Replacing the long-range repulsion in an 11-dot piece of the triangular lattice by a short-range lower bound

The dots, with one orbital each, lie on a triangular grid:

   1   2
 3       4   5   6
   7   8       9
    10  11

The 14 nearest-neighbour bonds are 1–2, 4–5–6, 7–8, 10–11, 1–3, 2–4, 3–7, 4–8, 5–9, 6–9, 7–10, 8–10 and 8–11. The Hamiltonian is H = −t Σ hᵢⱼ + U Σ nᵢ↑nᵢ↓ + Σ Vᵢⱼnᵢnⱼ, where hᵢⱼ = Σσ (c†ᵢσ cⱼσ + h.c.) hops along a bond. Here t = 1 and U = 12, so energies are in units of t. The last sum has each pair of dots once. At r spacings apart, Vᵢⱼ is 6/r rounded to 0.01.

E₀ is the lowest energy of this finite extended Hubbard model with three electrons. How much of the repulsion can a short-range model keep, while staying below it as an operator?

Bounds are rounded outwards (lower ones down, upper ones up), and the uniform repulsion W is rounded down. Errors come from the printed numbers.

Up to one-body terms the repulsion is ½Σᵢⱼ Vᵢⱼnᵢnⱼ, with Vᵢᵢ = U. Some of its rows are:
dot 1: 12.00, 6.00, 6.00, 3.46, 2.27, 1.66, 3.46, 3.00, 1.73, 2.27, 2.00
dot 2: 6.00, 12.00, 3.46, 6.00, 3.46, 2.27, 3.00, 3.46, 2.27, 2.27, 2.27
dot 3: 6.00, 3.46, 12.00, 3.00, 2.00, 1.50, 6.00, 3.46, 1.66, 3.00, 2.27
dot 4: 3.46, 6.00, 3.00, 12.00, 6.00, 3.00, 3.46, 6.00, 3.46, 3.00, 3.46
dot 5: 2.27, 3.46, 2.00, 6.00, 12.00, 6.00, 2.27, 3.46, 6.00, 2.27, 3.00
dot 6: 1.66, 2.27, 1.50, 3.00, 6.00, 12.00, 1.66, 2.27, 6.00, 1.73, 2.27

Put xᵢ = nᵢ − ρᵢ, with ρ = (0.53, 0.19, 0.25, 0.04, 0.21, 0.5, 0.16, 0.21, 0.28, 0.41, 0.22) rounded from the density of H's numerical ground state, so that Σxᵢ = 0; all eigenvalues below are on such neutral vectors. If V − W is positive semidefinite on them, dropping ½x·(V − W)x can only lower the energy. This is Onsager's argument, and it leaves the repulsion W and a one-body potential. The simpler model's ground state, tried in the full H, also gives an upper bound. A uniform on-site W can be as large as V's least eigenvalue, 3.591, whose charge pattern is (0.27, −0.33, −0.29, 0.51, −0.28, 0.10, 0.36, −0.47, 0.03, −0.08, 0.19). With W = 3.59, the dropped term's mean in H's numerical ground state is spread over V's eigenvectors as follows.

eigenvalue v | ⟨x²⟩ along it | ½(v − 3.59)⟨x²⟩
3.591 | 0.1864 | 0.00009
4.306 | 0.2236 | 0.080
5.016 | 0.3111 | 0.222
5.572 | 0.2931 | 0.290
5.805 | 0.3170 | 0.351
6.606 | 0.2769 | 0.418
8.430 | 0.1817 | 0.440
11.142 | 0.1215 | 0.459
15.669 | 0.0404 | 0.244
18.826 | 0.0183 | 0.139

A small semidefinite program then chooses, for each of three ranges, a W that is positive semidefinite on neutral vectors and makes that mean nearly least, and V − W ⪰ 0 is checked exactly after rounding. The longest-ranged W is not shown. The table has each entry where some W isn't 0.

dot or pair | V | W on-site | W up to one bond
1 | 12.00 | 4.04 | 8.06
2 | 12.00 | 4.89 | 7.13
3 | 12.00 | 4.65 | 7.92
4 | 12.00 | −0.22 | 7.28
5 | 12.00 | 5.21 | 8.29
6 | 12.00 | 5.56 | 9.78
7 | 12.00 | 1.29 | 6.54
8 | 12.00 | 5.02 | 6.87
9 | 12.00 | 5.74 | 7.53
10 | 12.00 | 5.84 | 8.20
11 | 12.00 | 3.71 | 8.27
1–2 | 6.00 | 0 | 2.11
1–3 | 6.00 | 0 | 2.31
2–4 | 6.00 | 0 | 1.83
3–7 | 6.00 | 0 | 1.89
4–5 | 6.00 | 0 | 2.09
4–8 | 6.00 | 0 | 1.99
5–6 | 6.00 | 0 | 3.42
5–9 | 6.00 | 0 | 2.63
6–9 | 6.00 | 0 | 3.02
7–8 | 6.00 | 0 | 1.29
7–10 | 6.00 | 0 | 1.71
8–10 | 6.00 | 0 | 1.89
8–11 | 6.00 | 0 | 2.00
10–11 | 6.00 | 0 | 2.80

Each interacting model's energy is certified by Cholesky factorization in every spin sector, in about 0.04 s. The best determinant found gives 0.9648, which is 0.0873 above the last row's upper bound. Errors are measured from that bound, as shares of this correlation energy.

W | largest eigenvalue of V − W | dropped term's mean in H's state | Σ⟨nᵢ↑nᵢ↓⟩ in the simpler model | E₀ ≥ | E₀ ≤ | lower bound's error
none (Hartree) | 18.83 | 6.179 | 0.22 | −7.4561 | 5.0395 | 9546%
uniform on-site | 15.24 | 2.643 | 0.06 | −2.4919 | 2.3319 | 3860%
on-site | 14.28 | 1.622 | 0.39 | −2.7074 | 7.9785 | 4106%
up to one bond | 5.86 | 0.485 | 0.01 | 0.3518 | 0.9278 | 602%
up to two bonds | 8.03 | 0.237 | 0.003 | 0.6277 | 0.8930 | 286%
all of V | 0.00 | 0.000 | 0.002 | 0.8774 | 0.8775 | –

A lower bound loses the dropped mean plus whatever the simpler model gains by relaxing: in the row “on-site”, 1.622 + 1.9629 = 3.5849. Cutting V off in the fluctuations x, while keeping the one-body potential, isn't safe. Taking U alone or U and the bonds' Vᵢⱼ as W leaves least eigenvalues of −8.41 and −8.79 in V − W, and gives energies of about 6.018 and 1.121, both above E₀.